Is there a complete gap above band 4 of a tetragonal lattice with space group P4/mbm?

An atom in the infinite continuum has H = −∇² + V with

V = 2 cos z + 2 (sin 2x sin y cos z − sin x sin 2y cos z).

The coordinates are the phases bᵢ·r of the cell's reciprocal basis, so ∇² = ∂x² + ∂y² + 0.75∂z², with energies in units of ħ²b₁²/2m. Reciprocal vectors G = (h, j, l) have integer entries, and |G|² = h² + j² + 0.75l². Bound Δ = min E₅(k) − max E₄(k), over the whole Brillouin zone of the primitive cell.

Bounds are rounded outwards (lower ones down, upper ones up), and squared distances are rounded up. Percentages and bounds on Δ come from the printed numbers, unless marked “before rounding” or “by slope”.

Term by term V ≥ −(2×1 + 2×2) = −6, and subdividing the cell proves V ≥ v = −5.08.

Symmetry and time reversal leave 1/16 of the zone, a polyhedron with corners Γ = (0, 0, 0), Z = (0, 0, 1/2), X = (1/2, 0, 0), R = (1/2, 0, 1/2), M = (1/2, 1/2, 0) and A = (1/2, 1/2, 1/2), where |k|² ≤ 11/16. Plane waves up to a cutoff give upper bounds. On the rest H(k) ≥ d(G) = (|G| − |k|max)² − 5.08. If every d exceeds 0.7, subtracting Σ V|G⟩⟨G|V/(d − 0.7) over them (Schur) gives a lower matrix, whose levels below 0.7 are lower bounds at every k. Where a coarse search puts the edges, the two matrices give:

G² up to | waves | least d | E₄ at R | E₅ at Γ
3 | 29 | (√4 − 0.829)² − 5.08 ≈ −3.7 | ≤ −0.121, no lower bound | ≤ −0.088, no lower bound
5.75 | 81 | (√6.75 − 0.829)² − 5.08 ≈ −2.0 | ≤ −0.500, no lower bound | ≤ −0.181, no lower bound
9.75 | 147 | (√10 − 0.829)² − 5.08 ≈ 0.4 | ≤ −0.595, no lower bound | ≤ −0.184, no lower bound
14.75 | 277 | (√15.75 − 0.829)² − 5.08 ≈ 4.8 | [−0.687, −0.656] | [−0.2242, −0.2223]
20 | 455 | (√20.75 − 0.829)² − 5.08 ≈ 8.8 | [−0.6689, −0.6664] | [−0.22305, −0.22276]

With 455 waves, the symmetry points and corners show that Δ ≤ −0.222 + 0.669 = 0.447:

k | levels for V = 0 | lower bands, roughly | E₄ | E₅
Γ | 0, 3/4 (×2), 1 (×4) | −1.46, −0.78, −0.72 | [−0.721, −0.719] | [−0.224, −0.222]
Z | 3/16 (×2), 19/16 (×8) | −1.46, −0.78, −0.72 | [−0.721, −0.718] | [−0.222, −0.221]
X | 1/4 (×2), 1 (×4) | −1.24, −1.24, −0.67 | [−0.670, −0.666] | [0.140, 0.142]
R | 7/16 (×4), 23/16 (×8) | −1.24, −1.24, −0.67 | [−0.669, −0.666] | [0.142, 0.144]
M | 1/2 (×4), 5/4 (×8) | −1.09, −1.09, −0.98 | [−0.977, −0.973] | [0.530, 0.538]
A | 11/16 (×8) | −1.09, −1.09, −0.97 | [−0.976, −0.972] | [0.533, 0.541]

In between, use that H(k) − |k|² is affine in k. Cut the domain into eight cells and freeze the four lowest states of each centre. Their top Ritz value is at least E₄ and convex in k, so the corners prove E₄ ≤ −0.439:

corners (worst 6 cells) | top Ritz value there
(1/4, 1/4, 1/4), X, M, A | −0.599, −0.439, −0.918, −0.870
(1/4, 1/4, 1/4), X, R, A | −0.633, −0.476, −0.522, −0.820
Γ, Z, R, (1/4, 1/4, 1/4) | −0.546, −0.592, −0.480, −0.530
(1/4, 1/4, 0), X, M, (1/4, 1/4, 1/4) | −0.642, −0.481, −0.876, −0.618
(1/4, 1/4, 1/4), (1/4, 1/4, 1/2), R, A | −0.618, −0.641, −0.481, −0.874
Γ, X, R, (1/4, 1/4, 1/4) | −0.492, −0.563, −0.515, −0.574

For E₅, cut the domain afresh, and in each cell add to the lower matrix a large multiple of the projector on the centre's four lowest states. That has rank four, so the least eigenvalue μ is still at most E₅. For any point c, μ − |k − c|² is concave in k, so its least value at the corners bounds the whole cell. With rounded entries this gives E₅ ≥ −0.343:

corners (worst 6 cells) | μ there | c | squared distance to c | least difference
Γ, Z, R, (1/4, 1/4, 1/4) | −0.296, −0.295, 0.070, 0.061 | (0, 0, 0.25) | 0.047, 0.047, 0.297, 0.125 | −0.343
Γ, X, R, (1/4, 1/4, 1/4) | −0.333, 0.093, 0.094, 0.055 | (0.01, 0, 0.01) | 0.001, 0.241, 0.421, 0.164 | −0.334
Γ, X, (1/4, 1/4, 0), (1/4, 1/4, 1/4) | −0.328, 0.039, 0.100, 0.101 | Γ | 0, 0.250, 0.125, 0.172 | −0.328
(1/4, 1/4, 1/4), Z, R, (1/4, 1/4, 1/2) | 0.100, −0.326, 0.042, 0.102 | Z | 0.172, 0, 0.250, 0.125 | −0.326
(1/4, 1/4, 1/4), X, M, A | 0.113, −0.030, 0.508, 0.500 | (0.48, 0.02, 0.02) | 0.146, 0.002, 0.232, 0.404 | −0.033
(1/4, 1/4, 0), X, M, (1/4, 1/4, 1/4) | 0.115, −0.011, 0.471, 0.115 | (0.47, 0.03, 0.03) | 0.098, 0.003, 0.223, 0.134 | −0.019

Conversely, E₄ ≥ −0.6397 at (3/16, 3/16, 1/2), found by the bisection below, and E₅ ≤ −0.22276 at Γ, so Δ ≤ 0.41694. The slack is the distance to that, as a share of its size. Now bisect the worst cell repeatedly, each half keeping its parent's bound if that is better. Here the corner values and distances aren't rounded. For comparison, the last column uses only that √(E + 5.08) has slope at most 1 in k, with at least as many cells.

cells | max E₄ ≤ | min E₅ ≥ | Δ ≥ | slack | time | Δ ≥, by slope
3 + 3 | −0.128 | −0.374 | −0.246 | 159% | 0.5 s | −3.401
8 + 8 | −0.439 | −0.343 | 0.096 | 77% | 1.8 s | −2.410
40 + 40 | −0.568 | −0.255 | 0.313 | 25% | 8.9 s | −1.167
200 + 200 | −0.624 | −0.225 | 0.399 | 4.3% | 45 s | −0.366
800 + 800 | −0.6343 | −0.2231 | 0.4112 | 1.4% | 170 s | −0.018

So 0.4112 ≤ Δ ≤ 0.41694, and the gap is complete. Before rounding, the cutoff's uncertainty in the two levels behind the upper bound makes up 43% of this interval. The cells that could still hold the edges are too spread out to locate them. The symmetry points and corners alone overestimate Δ by at least −0.224 + 0.666 − 0.417 = 0.025.

The same proof at other depths gives:

V scaled by | max E₄ | min E₅ | Δ
0.25 | [1.008, 1.012] | [0.655, 0.664] | [−0.357, −0.344]
0.5 | [0.625, 0.639] | [0.444, 0.445] | [−0.195, −0.180]
0.75 | [0.021, 0.038] | [0.175, 0.178] | [0.137, 0.157]
1 | [−0.6397, −0.6343] | [−0.2231, −0.22276] | [0.4112, 0.41694]

The gap opens between 0.5 and 0.75 times this depth.